Bounding an observable with 2-RDM conditions: 7 electrons in 7 orbitals of the radical [CH2]OC(=C)F

The radical C₃H₄FO (SMILES [CH2]OC(=C)F, with its heavy atoms numbered from the left). Bond lengths in Å: C1–O 1.35; C1–H6, C1–H7 1.07. We keep 7 electrons in 7 atom-centred combinations of ROHF/6-31G orbitals of the doublet, and freeze the other 32. They are 1 = sp(C1→O), 2 = sp(O→C1), 3 = sp(C1→H6), 4 = s(H6), 5 = sp(C1→H7), 6 = s(H7), 7 = p(C1).

H = Σ h_pq E_pq + ½ Σ (pq|rs)(E_pq E_rs − δ_qr E_ps), where E_pq = a_p†a_q + b_p†b_q, and a and b annihilate up and down electrons. Our bounds are for this finite model, defined by these rounded integrals, with h_pq = h_qp, (pq|rs) = (qp|rs) = (rs|pq) and all others zero. Repulsion integrals under 10 were replaced by their mean field. All energies are in millihartree.
h11 = −3472, h22 = −3354, h33 = −3484, h44 = −2489, h55 = −3487, h66 = −2491, h77 = −3106, h12 = −573, h13 = −48, h14 = −66, h15 = −48, h16 = −88, h23 = −54, h24 = −46, h25 = −65, h26 = −48, h34 = −409, h35 = 16, h36 = −92, h45 = −88, h46 = −77, h56 = −406
(11|11) = 760, (11|22) = 553, (11|33) = 636, (11|44) = 371, (11|55) = 638, (11|66) = 372, (11|77) = 550, (22|22) = 1086, (22|33) = 396, (22|44) = 266, (22|55) = 400, (22|66) = 272, (22|77) = 412, (33|33) = 819, (33|44) = 505, (33|55) = 636, (33|66) = 365, (33|77) = 569, (44|44) = 824, (44|55) = 367, (44|66) = 248, (44|77) = 362, (55|55) = 822, (55|66) = 505, (55|77) = 569, (66|66) = 822, (66|77) = 361, (77|77) = 529
(12|12) = 16, (13|13) = 63, (15|15) = 64, (17|17) = 45, (34|34) = 13, (35|35) = 56, (37|37) = 67, (56|56) = 13, (57|57) = 66
(11|12) = 29, (11|13) = 22, (11|14) = 25, (11|15) = 27, (11|16) = 22, (11|34) = −18, (11|35) = −45, (11|36) = 28, (11|45) = 27, (11|56) = −20, (22|13) = 28, (22|14) = 21, (22|15) = 34, (22|16) = 17, (22|23) = −35, (22|25) = −35, (22|34) = −12, (22|35) = −44, (22|36) = 16, (22|45) = 17, (22|56) = −10, (33|13) = 11, (33|15) = −51, (33|16) = 24, (33|23) = 17, (33|25) = 15, (33|36) = 36, (33|56) = −23, (44|14) = −31, (44|15) = −38, (44|16) = 11, (44|23) = 10, (44|34) = 22, (44|36) = 21, (44|45) = −34, (55|13) = −56, (55|14) = 26, (55|15) = 20, (55|23) = 15, (55|25) = 18, (55|34) = −21, (55|35) = 10, (55|45) = 33, (66|13) = −39, (66|14) = 13, (66|15) = 13, (66|16) = −29, (66|25) = 10, (66|36) = −36, (66|45) = 20, (66|56) = 22, (77|14) = 12, (77|16) = 10, (77|36) = 15, (77|45) = 15
(12|35) = −10, (13|15) = −15, (13|16) = 12, (13|35) = −32, (13|36) = 13, (14|15) = 12, (15|35) = −30, (15|45) = 14, (17|37) = 25, (17|57) = 25, (37|57) = 35

We want two-sided bounds on A = E21, the bond order between sp(C1→O) and sp(O→C1), in the lowest doublet. Which conditions matter for it? The variational 2-RDM (two-electron reduced density matrix) lower bound, or bootstrap, is a semidefinite program. Its unknowns are the one- and two-body moments (expectation values), and it minimizes ⟨H⟩ under conditions that the true state meets. The moments that it finds, the minimizer, need not be those of any state. They can be taken real, and averaged over spin rotations and the changes of orbitals' signs that leave H unchanged. For an open shell, averaging over rotations makes the program smaller but the bound weaker. We start with the sum rules ⟨N⟩ = 7, ⟨E_pq N⟩ = 7⟨E_pq⟩ and ⟨S²⟩ = ¾, and with ⟨O†O⟩ ≥ 0 for every O that removes two electrons (the P condition), adds two (Q) or moves one (G). To bound A, we minimize ⟨A⟩ or ⟨−A⟩ instead, with the ceiling ⟨H⟩ ≤ −15231.20, which is just above the energy of the trial state. At each step we try further conditions, going on to larger ones, up to a limit, if none gains much. We shortlist them by their results, and from that list keep the cheapest that narrows the range at least three quarters as much as the best. Tables also give the gain in the energy bound.

For orbital 1, say, α1 = a1†a1, β1 = b1†b1, α1′ = 1 − α1, n1 = E11, m1 = 2 − n1, q1 = n1 − 1, and S1 is its spin. A configuration lists the number of electrons in each orbital. We compare with a trial state, here the lowest doublet eigenvector, at −15231.212. Its main configurations, with their weights rounded down, are 1111111 17.3%, 0211111 12.7%, 1120111 8.4%, 1111201 8.2%, 0220111 6.6%, 0211201 6.6%. Numbers are computed in floating point unless they are called proved. Proved bounds are rounded outwards. Unproved energies and gains can be off by 1 in their last digit, as we round them so that they add up. Working uses the printed numbers, an expectation value given without working uses the unrounded moments, and a 0 may be a small number rounded.

The trial state has ⟨A⟩ = 0.9384. Adding λA to H, made Hermitian, would change its energy by λ⟨A⟩ − ½χλ² to second order, with χ = 0.0759 per hartree. So actual states with a small extra energy g can shift ⟨A⟩ by about √(2χg). P, Q and G bound the energy by −15246.185, which is g = 14.985 below the ceiling, and that suggests a range of ±0.0477. Diagonalizing H + λA for all λ shows that actual doublet states within that g shift it by −0.0564 and +0.0387 at most.

Step 1. The range is 0.8778 to 0.9743, a width of 0.0965. We always look at the end that is further from the trial state's value. Here that is the lower end, the minimizer of ⟨A⟩. We show a few of the moments, rounded, in units of 10⁻⁴. We mostly pick ones that differ a lot from the trial state's, or that A or a test below depends on.
moment | meaning | trial state | minimizer
q1 | excess electrons in sp(C1→O) | −3014 | −3999
q2 | excess electrons in sp(O→C1) | 3018 | 4025
q1q2 | excess electrons in sp(C1→O) times excess electrons in sp(O→C1) | −4780 | −4867
S1·S7 | spin correlation of sp(C1→O) and p(C1) | 164 | 368
E21 | an electron from sp(C1→O) to sp(O→C1) | 9384 | 8778
E31 | an electron from sp(C1→O) to sp(C1→H6) | 237 | 354
E51 | an electron from sp(C1→O) to sp(C1→H7) | 30 | 133
Against the trial state, the minimizer changes the terms of H that move no electrons by −61.11. Among the others, it saves most on moving an electron from sp(C1→O) to sp(C1→H6) (−4.59), then an electron from sp(C1→O) to sp(C1→H7) (−3.77), then an electron from sp(C1→H6) to sp(C1→H7) (−3.38).

In the first two steps we search separately for broken equations ⟨[H, E_pq]⟩ = 0, and may reserve a numbered test for one of them, even if other kinds of test promise more. To find the other numbered tests, we scan thousands of simple inequalities at the minimizer, and pick a few that it breaks, favouring short ones with a large estimated gain.

(1) An eigenstate's energy doesn't change to first order when sp(O→C1) is rotated into sp(C1→O), so ⟨[H, E12]⟩ = 0. We write out the commutator's largest terms, with the moments as plain numbers, and add the others last.
⟨[H, E12]⟩ = ⟨878 E21 − 501 E21n2 − 558.5 q2 + 558.5 q1 − 175 E21m1 + 64 E51E25 + 63 E31E23 + …⟩ = 878(0.8778) − 501(0.6707) − 558.5(0.4025) + 558.5(−0.3999) − 175(0.6705) + 64(−0.5116) + 63(−0.5128) + 12.41 ≈ −183.43, which is impossible.

Erdahl's T2 condition is ⟨O†O + OO†⟩ ≥ 0 for any sum O of products of a creator followed by two annihilators. The three-body terms cancel.
(2) This tests the spins and occupations of sp(C1→O), sp(O→C1) and p(C1) with the T2 operators u = a7†a1a2, v = b7†b1a2 and w = b7†a1b6, writing (u,v) for ⟨u†v + vu†⟩.
(u,u) = ⟨α1α2α7′ + α1′α2′α7⟩ = ⟨α7 + α1α2 − α1α7 − α2α7⟩ = 4996 + 21 − 1623 − 3396 = −2, which is already impossible
(v,v) = ⟨β1α2β7′ + β1′α2′β7⟩ = ⟨β7 + β1α2 − β1β7 − α2β7⟩ = 4996 + 2559 − 1623 − 3601 = 2331
(w,w) = ⟨α1β6β7′ + α1′β6′β7⟩ = ⟨β7 + α1β6 − α1β7 − β6β7⟩ = 4996 + 1365 − 1378 − 1979 = 3004
(u,v) = ⟨a1†b7†b1a7⟩ = −245
(u,w) = ⟨a7†b6†b7a2⟩ = 160
(v,w) = ⟨−a1†b6†b1a2⟩ = −15
For O = 20u + 2v − w, (O,O) = 400(−2) + 4(2331) + 3004 + 80(−245) − 40(160) − 4(−15) = −14412, which is impossible. The trial state gives 8189.

(3) X = α1 + α2 + β7 − 1 takes integer values, so X(X − 1) ≥ 0.
⟨½X(X − 1)⟩ = ⟨1 − α1 − α2 − β7 + α1α2 + α1β7 + α2β7⟩ = 10000 − 3001 − 7012 − 4996 + 21 + 1378 + 3601 = −9, which is impossible. The trial state gives 13.5.

T1 is like T2, but for products of three annihilators. Braces limit O to some orbitals. Doublet or quartet limits O to that spin. We can ask that a few orbitals have a positive reduced density matrix, with only the electron numbers and spins that the other orbitals can complete. Its higher moments are new unknowns, shared with any other condition on those orbitals. The Brillouin conditions are ⟨[H, E_pq]⟩ = 0, which holds in any eigenstate.
A condition's cost is its number of Lagrange multipliers: one for an equation or inequality, and r(r + 1)/2 for each spin block with r rows, which makes 3724 for P, Q and G.
To search for good orbitals for a type of condition, we estimate the gains of many choices for the end that we look at, solve with up to three of the most promising, and list the best for that end. Other candidates may just take the orbitals of a numbered test. In all we solve with 14 conditions, and list 9.
condition | cost | energy gain | least ⟨A⟩ | greatest ⟨A⟩ | width
(1) alone | 1 | 0.000 | 0.8991 | 0.9506 | 0.0515
(2) alone | 1 | 0.095 | 0.8787 | 0.9743 | 0.0956
Brillouin conditions | 21 | 0.000 | 0.8996 | 0.9488 | 0.0492
T1 on {1,2,7} | 37 | 0.171 | 0.8791 | 0.9743 | 0.0952
quartet T2 on {3,4,7} | 45 | 0.331 | 0.8788 | 0.9741 | 0.0953
(3) for every choice of orbitals | 105 | 0.014 | 0.8779 | 0.9743 | 0.0964
density matrix of {1,2,7} | 105 | 0.231 | 0.8792 | 0.9742 | 0.0950
density matrix of {3,4,7} | 105 | 0.704 | 0.8796 | 0.9736 | 0.0940
density matrices of {1,2,7} and {3,4,7} | 210 | 0.939 | 0.8808 | 0.9735 | 0.0927
The Brillouin conditions close 0% of the energy gap, but 49% of the range. We keep (1) alone.

Step 2. We look at the lower end, the minimizer of ⟨A⟩.
moment | meaning | trial state | minimizer
S1·S7 | spin correlation of sp(C1→O) and p(C1) | 164 | 542
S2·S7 | spin correlation of sp(O→C1) and p(C1) | −172 | −442
S4·S7 | spin correlation of s(H6) and p(C1) | −377 | −512
E21 | an electron from sp(C1→O) to sp(O→C1) | 9384 | 8991
E31 | an electron from sp(C1→O) to sp(C1→H6) | 237 | 400

(4) X = α3 + α4 + α5 + α6 + α7 − 2 takes integer values, so X(X − 1) ≥ 0.
⟨½X(X − 1)⟩ = ⟨3 − 2 α3 − 2 α4 − 2 α5 − 2 α6 − 2 α7 + α3α4 + α3α5 + α3α6 + α3α7 + α4α5 + α4α6 + α4α7 + α5α6 + α5α7 + α6α7⟩ = 30000 − 2(5740) − 2(4255) − 2(5719) − 2(4270) − 2(4985) + 10 + 3233 + 2498 + 3010 + 2478 + 1770 + 1952 + 3 + 3000 + 1963 = −21, which is impossible. The trial state gives 7.3.

(5) This tests the spins and occupations of sp(C1→O), sp(O→C1) and p(C1) with the T2 operators u = a7†a1a2, v = b7†b1a2 and w = b7†a1b2.
(u,u) = ⟨α1α2α7′ + α1′α2′α7⟩ = ⟨α7 + α1α2 − α1α7 − α2α7⟩ = 4985 + 43 − 1976 − 3049 = 3
(v,v) = ⟨β1α2β7′ + β1′α2′β7⟩ = ⟨β7 + β1α2 − β1β7 − α2β7⟩ = 4985 + 2963 − 1976 − 3344 = 2628
(w,w) = ⟨α1β2β7′ + α1′β2′β7⟩ = ⟨β7 + α1β2 − α1β7 − β2β7⟩ = 4985 + 2963 − 1615 − 3049 = 3284
(u,v) = ⟨a1†b7†b1a7⟩ = −361
(u,w) = ⟨a2†b7†b2a7⟩ = 295
(v,w) = ⟨−a1†b2†b1a2⟩ = −2920
For O = 7u + 4v + 3w, (O,O) = 49(3) + 16(2628) + 9(3284) + 56(−361) + 42(295) + 24(−2920) = −6155, which is impossible. The trial state gives 1438.

Three sets in braces give the orbitals for each of O's three factors.
We solve with 19 conditions, and list 9.
condition | cost | energy gain | least ⟨A⟩ | greatest ⟨A⟩ | width
(4) alone | 1 | 0.000 | 0.8993 | 0.9506 | 0.0513
T2 on {7}†{1}{2} | 4 | 0.109 | 0.8999 | 0.9506 | 0.0507
density matrix of {3,4} | 15 | 0.010 | 0.8991 | 0.9506 | 0.0515
Brillouin conditions | 21 | 0.000 | 0.8996 | 0.9488 | 0.0492
T2 on {3,4} | 39 | 0.000 | 0.8991 | 0.9506 | 0.0515
T1 on {1,2,3,7} | 220 | 0.655 | 0.9015 | 0.9505 | 0.0490
T2 on {1,2,6}†{7}{1,2,4,7} | 276 | 0.680 | 0.9012 | 0.9505 | 0.0493
quartet T2 on {1,2,3,4,5,6}†{3,5,6}{4,5,6} | 666 | 2.144 | 0.9036 | 0.9503 | 0.0467
T1 on {1,5}{2,4,6}{1,2,5,7} | 686 | 4.126 | 0.9067 | 0.9495 | 0.0428
The Brillouin conditions close 0% of the energy gap, and 4% of the range. We keep T1 on {1,5}{2,4,6}{1,2,5,7}.

Step 3. We look at the lower end, the minimizer of ⟨A⟩.
moment | meaning | trial state | minimizer
S1·S7 | spin correlation of sp(C1→O) and p(C1) | 164 | 386
S2·S7 | spin correlation of sp(O→C1) and p(C1) | −172 | −440
S3·S7 | spin correlation of sp(C1→H6) and p(C1) | 343 | 466
E21 | an electron from sp(C1→O) to sp(O→C1) | 9384 | 9067
E31 | an electron from sp(C1→O) to sp(C1→H6) | 237 | 396

(6) This tests the spins and occupations of sp(C1→H6), s(H6) and p(C1) with the T1 operators u = a3a4b7, v = b3a4a7 and w = b1a4a7.
(u,u) = ⟨α3α4β7 + α3′α4′β7′⟩ = ⟨1 − α3 − α4 − β7 + α3α4 + α3β7 + α4β7⟩ = 11
(v,v) = ⟨β3α4α7 + β3′α4′α7′⟩ = ⟨1 − β3 − α4 − α7 + β3α4 + β3α7 + α4α7⟩ = 2629
(w,w) = ⟨β1α4α7 + β1′α4′α7′⟩ = ⟨1 − β1 − α4 − α7 + β1α4 + β1α7 + α4α7⟩ = 2408
(u,v) = ⟨−a3†b7†b3a7⟩ = 311
(u,w) = ⟨−a3†b7†b1a7⟩ = 130
(v,w) = ⟨−b3†b1 + b3†b1α4 + b3†b1α7⟩ = −61
For O = 18u − 2v − w, (O,O) = 324(11) + 4(2629) + 2408 − 72(311) − 36(130) + 4(−61) = −10828, which is impossible. The trial state gives 4944.

T2′ extends T2 by letting each of its two squares add its own single annihilators, on any of the same orbitals, to O.
We solve with 35 conditions, and list 10. From a long list like this one we also drop some at random, but never the best of all for that end.
condition | cost | energy gain | least ⟨A⟩ | greatest ⟨A⟩ | width
(6) alone | 1 | 0.583 | 0.9075 | 0.9494 | 0.0419
T1 on {4}{7}{1,3} | 13 | 0.651 | 0.9077 | 0.9493 | 0.0416
Brillouin conditions | 21 | 0.076 | 0.9071 | 0.9482 | 0.0411
T2 on {3,4,7} | 423 | 0.554 | 0.9075 | 0.9493 | 0.0418
T1 on {4,6}{3,5,6}{1,3,4,5} | 480 | 1.884 | 0.9105 | 0.9491 | 0.0386
T2′ on {3,4,7} | 606 | 0.554 | 0.9075 | 0.9493 | 0.0418
T1 on {1,2,3,4,5} | 875 | 2.089 | 0.9110 | 0.9490 | 0.0380
T2 on {3,4,5,6} | 2380 | 1.333 | 0.9093 | 0.9491 | 0.0398
T1 on {1,2,3,4,5,6} | 2695 | 5.241 | 0.9187 | 0.9477 | 0.0290
T1 on {1,3,5}{1,4,6}{2,3,4,5,6,7} | 2836 | 5.816 | 0.9184 | 0.9473 | 0.0289
We keep T1 on {1,2,3,4,5,6}.

Step 4. We look at the lower end, the minimizer of ⟨A⟩.
moment | meaning | trial state | minimizer
S1·S7 | spin correlation of sp(C1→O) and p(C1) | 164 | 303
S2·S7 | spin correlation of sp(O→C1) and p(C1) | −172 | −331
S3·S4 | spin correlation of sp(C1→H6) and s(H6) | −4270 | −4356
E21 | an electron from sp(C1→O) to sp(O→C1) | 9384 | 9187
E31 | an electron from sp(C1→O) to sp(C1→H6) | 237 | 351

(7) This tests the spins and occupations of sp(C1→H6), s(H6) and p(C1) with the T1 operators u = a3a4b7, v = b3a4a7 and w = a3b4a7.
(u,u) = ⟨α3α4β7 + α3′α4′β7′⟩ = ⟨1 − α3 − α4 − β7 + α3α4 + α3β7 + α4β7⟩ = 0
(v,v) = ⟨β3α4α7 + β3′α4′α7′⟩ = ⟨1 − β3 − α4 − α7 + β3α4 + β3α7 + α4α7⟩ = 2678
(w,w) = ⟨α3β4α7 + α3′β4′α7′⟩ = ⟨1 − α3 − β4 − α7 + α3β4 + α3α7 + β4α7⟩ = 3158
(u,v) = ⟨−a3†b7†b3a7⟩ = 254
(u,w) = ⟨−a4†b7†b4a7⟩ = −226
(v,w) = ⟨−a3†b4†b3a4⟩ = −2904
For O = 9u − 5v − 4w, (O,O) = 81(0) + 25(2678) + 16(3158) − 90(254) − 72(−226) + 40(−2904) = −5270, which is impossible. The trial state gives 1500.

(8) This tests the amplitude for moving an electron from s(H6) to s(H7) with the T2 operators u = a7†a3a4, v = b7†b3a4 and w = b7†a3b6.
(u,u) = ⟨α3α4α7′ + α3′α4′α7⟩ = ⟨α7 + α3α4 − α3α7 − α4α7⟩ = 5001 + 13 − 2988 − 2014 = 12
(v,v) = ⟨β3α4β7′ + β3′α4′β7⟩ = ⟨β7 + β3α4 − β3β7 − α4β7⟩ = 5001 + 2917 − 2988 − 2240 = 2690
(w,w) = ⟨α3β6β7′ + α3′β6′β7⟩ = ⟨β7 + α3β6 − α3β7 − β6β7⟩ = 5001 + 2540 − 2735 − 2016 = 2790
(u,v) = ⟨a3†b7†b3a7⟩ = −254
(u,w) = ⟨a7†b6†b7a4⟩ = 152
(v,w) = ⟨−a3†b6†b3a4⟩ = 2
For O = 20u + 2v − w, (O,O) = 400(12) + 4(2690) + 2790 + 80(−254) − 40(152) − 4(2) = −8058, which is impossible. The trial state gives 4538.

A triangle inequality says that the probabilities of an occupation pattern on three spin orbitals and of its opposite have a nonnegative sum. The stability condition is ⟨[O†, [H, O]]⟩ ≥ 0 for every combination O of the E_pq, which keeps N and S and so can't lower the energy.
We solve with 28 conditions, and list 10.
condition | cost | energy gain | least ⟨A⟩ | greatest ⟨A⟩ | width
(8) alone | 1 | 0.435 | 0.9192 | 0.9473 | 0.0281
Brillouin conditions | 21 | 0.010 | 0.9191 | 0.9469 | 0.0278
density matrix of {3,4,7} | 105 | 0.921 | 0.9200 | 0.9469 | 0.0269
T1 on {7}{2,4}{1,2,3,5} | 148 | 1.994 | 0.9226 | 0.9463 | 0.0237
all triangle inequalities | 728 | 0.023 | 0.9187 | 0.9477 | 0.0290
T2′ on {1,3,4,5}†{7}{1,3,4,5} | 1039 | 1.666 | 0.9219 | 0.9466 | 0.0247
stability condition | 1225 | 0.000 | 0.9187 | 0.9477 | 0.0290
T1 on {1,2,3,4,5,7} | 2695 | 2.133 | 0.9231 | 0.9463 | 0.0232
all of T1 | 6958 | 2.748 | 0.9248 | 0.9456 | 0.0208
T2 on {1,2,3,4,7}†{4,7}{1,2,3,5,6,7} | 8210 | 2.039 | 0.9227 | 0.9462 | 0.0235
We keep all of T1.

Step 5. We look at the lower end, the minimizer of ⟨A⟩.
moment | meaning | trial state | minimizer
S1·S7 | spin correlation of sp(C1→O) and p(C1) | 164 | 262
S2·S7 | spin correlation of sp(O→C1) and p(C1) | −172 | −277
E21 | an electron from sp(C1→O) to sp(O→C1) | 9384 | 9248
E31 | an electron from sp(C1→O) to sp(C1→H6) | 237 | 328
E51 | an electron from sp(C1→O) to sp(C1→H7) | 30 | 85

We solve with 20 conditions, and list 10.
condition | cost | energy gain | least ⟨A⟩ | greatest ⟨A⟩ | width
Brillouin conditions | 21 | 0.000 | 0.9251 | 0.9451 | 0.0200
quartet T1 on {1,2,3,4,5,6} | 210 | 0.000 | 0.9248 | 0.9456 | 0.0208
density matrices of {1,2,3}, {1,2,4}, {1,2,5} and {1,2,6} | 420 | 0.000 | 0.9248 | 0.9456 | 0.0208
all triangle inequalities | 728 | 0.000 | 0.9248 | 0.9456 | 0.0208
density matrix of {3,4,5,6} | 943 | 0.261 | 0.9255 | 0.9454 | 0.0199
quartet T2 on {1,2,3,4,5,6}†{3,5,6,7}{4,5,6,7} | 1830 | 0.030 | 0.9251 | 0.9456 | 0.0205
density matrices of {1,2,5,6} and {3,4,5,6} | 1886 | 0.442 | 0.9261 | 0.9452 | 0.0191
T1 on {1,2,3,4,5,7} | 2695 | 0.000 | 0.9248 | 0.9456 | 0.0208
T2′ on {1,3,4,5,6} | 10455 | 0.150 | 0.9255 | 0.9456 | 0.0201
T2 on {1,2,3,4,5,6,7}†{3,4,5,6}{3,4,5,6,7} | 16681 | 0.145 | 0.9254 | 0.9456 | 0.0202
We keep the density matrices of {1,2,5,6} and {3,4,5,6}.

Step 6. We look at the lower end, the minimizer of ⟨A⟩.
moment | meaning | trial state | minimizer
S1·S7 | spin correlation of sp(C1→O) and p(C1) | 164 | 255
S2·S7 | spin correlation of sp(O→C1) and p(C1) | −172 | −269
E21 | an electron from sp(C1→O) to sp(O→C1) | 9384 | 9261
E31 | an electron from sp(C1→O) to sp(C1→H6) | 237 | 313
E51 | an electron from sp(C1→O) to sp(C1→H7) | 30 | 85

We solve with 12 conditions, and list 9.
condition | cost | energy gain | least ⟨A⟩ | greatest ⟨A⟩ | width
Brillouin conditions | 21 | 0.002 | 0.9263 | 0.9447 | 0.0184
all triangle inequalities | 728 | 0.000 | 0.9261 | 0.9452 | 0.0191
density matrix of {1,2,3,4} | 943 | 0.167 | 0.9264 | 0.9449 | 0.0185
stability condition | 1225 | 0.000 | 0.9261 | 0.9452 | 0.0191
T1 on {1,2,3,4,5,7} | 2695 | 0.000 | 0.9261 | 0.9452 | 0.0191
quartet T2 on {1,3,4,5,6}†{1,4,5,6,7}{3,4,5,6,7} | 2850 | 0.000 | 0.9261 | 0.9452 | 0.0191
T2 on {1,2,3,4,5}†{1,2,3,4}{1,2,3,4} | 3705 | 0.004 | 0.9261 | 0.9452 | 0.0191
quartet T2 on {1,2,3,4,5,6}†{1,3,4,5,6,7}{2,3,4,5,6,7} | 8001 | 0.333 | 0.9271 | 0.9448 | 0.0177
T2′ on {3,4,5,6,7}†{3,4,5,6}{3,4,5,6,7} | 9790 | 0.072 | 0.9263 | 0.9451 | 0.0188
We keep quartet T2 on {1,2,3,4,5,6}†{1,3,4,5,6,7}{2,3,4,5,6,7}.

For comparison, we add whole conditions to P, Q and G in place of ours.
condition | cost | energy gap | width | width with the Brillouin conditions too
all of T1 | 6958 | 2.858 | 0.0421 | 0.0200
all of T2′ | 74781 | 0.134 | 0.0094 | 0.0043

For the member of the multiplet with Sz = S, which S₊ annihilates, instead of the average over rotations, P, Q and G alone would cost 10675 and leave an energy gap of 7.203.

For the conditions that we kept, the Lagrange multipliers write A and −A as constants plus terms with nonnegative expectation values (sum-of-squares certificates, too long to print). Rounding them and the trial state, checking in exact arithmetic and rounding the result outwards proves 0.9271 ≤ ⟨A⟩ ≤ 0.9448.